Closed-form bounds for a benzenoid C₃₀H₁₈ hydrocarbon of seven rings in the Hubbard model

The molecule is C₃₀H₁₈, with the SMILES c1ccc2cc3c(ccc4ccc5cc6c(ccc7ccccc76)cc5c43)cc2c1. Its 30 carbons, numbered in that order, have one π orbital each, and the 36 bonds are 1–2–…–24, 25–26–27, 28–29–30, 1–30, 4–29, 6–27, 7–28, 10–27, 13–26, 15–24, 16–25 and 19–24. The Hamiltonian is H = −t Σ hᵢⱼ + U Σ nᵢ↑nᵢ↓, where hᵢⱼ = Σσ (c†ᵢσ cⱼσ + h.c.) hops along a bond. Here t = 1 and U = 3, so energies are in units of t.

We bracket E₀, the lowest energy of this finite lattice model with 30 π electrons, from the bond graph and its spectrum. Working figures are rounded, while bounds come from interval arithmetic.

Bounds are rounded outwards (lower ones down, upper ones up), and working figures to the nearest. Gaps and percentages come from the printed bounds, and a percentage after “at least” is rounded down.

The graph is bipartite, with the 15 atoms 1, 3, 5, 7, 9, 11, 13, 15, 17, 19, 21, 23, 25, 27 and 29 on one sublattice and 15 on the other, so by Lieb's theorem the ground state has spin 0. Its adjacency matrix A has no zero eigenvalues, and the eigenvalues are ±x, where y = x² solves y¹⁵ − 36y¹⁴ + 576y¹³ − … − 676 = 0. So x = 2.56492, 2.41275, 2.21525, 1.94430, 1.72001, 1.51909, 1.48789, 1.31452, 1.29716, 1.12183, 1.04813, 0.82760, 0.73946, 0.53609 and 0.38145. Dropping the repulsion gives E₀ ≥ −2Σx ≥ −42.261.

At half filling the repulsion equals 1.5Σ(nᵢ − 1)². Give each atom all of its repulsion and half of each hop. Its d neighbours act as one orbital with hopping √d/2, so that star's lowest energy is 0.75 − √(0.5625 + d). With 18 of degree 2 and 12 of degree 3, E₀ ≥ −18×0.8508 − 12×1.1375 = −28.9644.

Langer and Mattis's bound splits H − 22.5 by spin, into two copies of Tσ + 0.75Σsᵢ(nᵢσ − ½), where Tσ is one spin's hopping and sᵢ = 2nᵢ,−σ − 1 = ±1 is conserved. With s the diagonal matrix of those signs, each is at least −½tr√(A² + 0.5625 − 0.75(As + sA)). Changing sign on one sublattice reverses only the last term, so by concavity it can be dropped:
E₀ ≥ 22.5 − tr√(A² + 0.5625) ≈ 22.5 − 2(2.6723 + 2.5266 + 2.3388 + 2.0839 + 1.8764 + 1.6941 + 1.6662 + 1.5134 + 1.4984 + 1.3494 + 1.2888 + 1.1169 + 1.0532 + 0.9219 + 0.8414) = −26.3834, and the certified bound is E₀ ≥ −26.384.

Counting closed walks avoids the eigenvalues. From tr A² = 72, Jensen's inequality gives E₀ ≥ 22.5 − 30√(12/5 + 0.5625) ≥ −29.136. The graph has 36 bonds, 54 two-bond paths, 81 three-bond paths, 12 three-armed stars and seven 6-cycles, so tr A⁴ = 2×36 + 4×54 = 288 and tr A⁶ = 2×36 + 12×54 + 6×81 + 12×12 + 12×7 = 1434. The Gauss rule with these moments of y = x² has nodes at the roots of 96y² − 619y + 564, 1.0982 and 5.3497, with weights 20.8141 and 9.1859. It can only overestimate √(y + 0.5625), whose fourth derivative is negative, so E₀ ≥ −26.659, which recovers 90% of the 2.752 that Jensen lost.

For upper bounds, let the two spins fill the negative levels of −A with opposite staggered potentials ±Δ. At Δ = 0.8, with ω = √(x² + Δ²), each eigenvalue ±x contributes −x²/ω to the hopping energy and Δ/ω to the total staggered moment.

x | eigenvalues | ω | x²/ω | Δ/ω
2.56492 | 2 | 2.6868 | 2.4486 | 0.2978
2.41275 | 2 | 2.5419 | 2.2902 | 0.3147
2.21525 | 2 | 2.3553 | 2.0835 | 0.3397
1.94430 | 2 | 2.1025 | 1.7980 | 0.3805
1.72001 | 2 | 1.8970 | 1.5595 | 0.4217
1.51909 | 2 | 1.7169 | 1.3441 | 0.4660
1.48789 | 2 | 1.6893 | 1.3105 | 0.4736
1.31452 | 2 | 1.5388 | 1.1229 | 0.5199
1.29716 | 2 | 1.5240 | 1.1041 | 0.5249
1.12183 | 2 | 1.3779 | 0.9133 | 0.5806
1.04813 | 2 | 1.3186 | 0.8331 | 0.6067
0.82760 | 2 | 1.1511 | 0.5950 | 0.6950
0.73946 | 2 | 1.0894 | 0.5019 | 0.7343
0.53609 | 2 | 0.9630 | 0.2984 | 0.8307
0.38145 | 2 | 0.8863 | 0.1642 | 0.9026

The hopping energy is −36.7346, and the moment per atom is m = 0.53925. Each atom's double occupancy is (1 − mᵢ²)/4, and uneven moments only lower the total, so this spin-density wave's repulsion is at most 22.5(1 − m²) ≈ 15.9572, and E₀ ≤ −20.777. A self-consistent unrestricted determinant reaches −20.843, with |n↑ − n↓| = 0.63 (28), 0.62 (5, 14, 25), 0.60 (8, 9, 11, 12, 17, 18), 0.59 (3, 20, 30), 0.58 (23), 0.57 (1, 2, 22), 0.56 (21), 0.50 (27), 0.48 (15), 0.47 (6, 7, 10, 13, 16, 24, 26) and 0.46 (4, 19, 29) on the atoms in brackets.

The free determinant Φ can also be mixed with Σ(nᵢ↑ − ½)(nᵢ↓ − ½)Φ. Φ's bond orders pᵢⱼ = (sign A)ᵢⱼ run from 0.450 on 15–24 to 0.780 on 17–18. Before rounding, they have Σp⁴ = 5.0618 over all pairs and Σp³ = 7.8148 over bonds. By Wick's theorem the new state has norm² v = (30 + 2×5.0618)/16 = 2.5077, and lies (42.2609 + 2×7.8148)/(4v) = 5.7713 above Φ. This two-state mixture has about −19.7609 + 2.88565 − √(2.88565² + 9v), and gives E₀ ≤ −22.433.

A product of singlets puts the six-electron ground state on the hexagons {1, 2, 3, 4, 29, 30}, {6, 7, 8, 9, 10, 27}, {13, 14, 15, 16, 25, 26} and {19, 20, 21, 22, 23, 24} (at most −4.4333 each) and the two-electron one on 11–12 and 17–18 (1.5 − √6.25 = −1.0000 each), and leaves one electron on each of atoms 5 and 28. The other 10 bonds average to zero, so E₀ ≤ −19.733.

With the two-state mixture, −26.384 ≤ E₀ ≤ −22.433, a gap of 18% of that state's binding energy from separate atoms. A matrix-product state of bond dimension 200 reaches −24.097, so at least 42% of that gap is on the upper side. The ground state is also a trial state at any other U′, with energy E₀ + (U′ − 3)D, where D = Σ⟨nᵢ↑nᵢ↓⟩. Langer and Mattis's bound is −35.615 at U′ = 1 and −18.360 at U′ = 6, so (−18.360 + 24.097)/3 ≤ D ≤ (−24.097 + 35.615)/2. The mean double occupancy D/30 therefore lies between 0.063 and 0.192.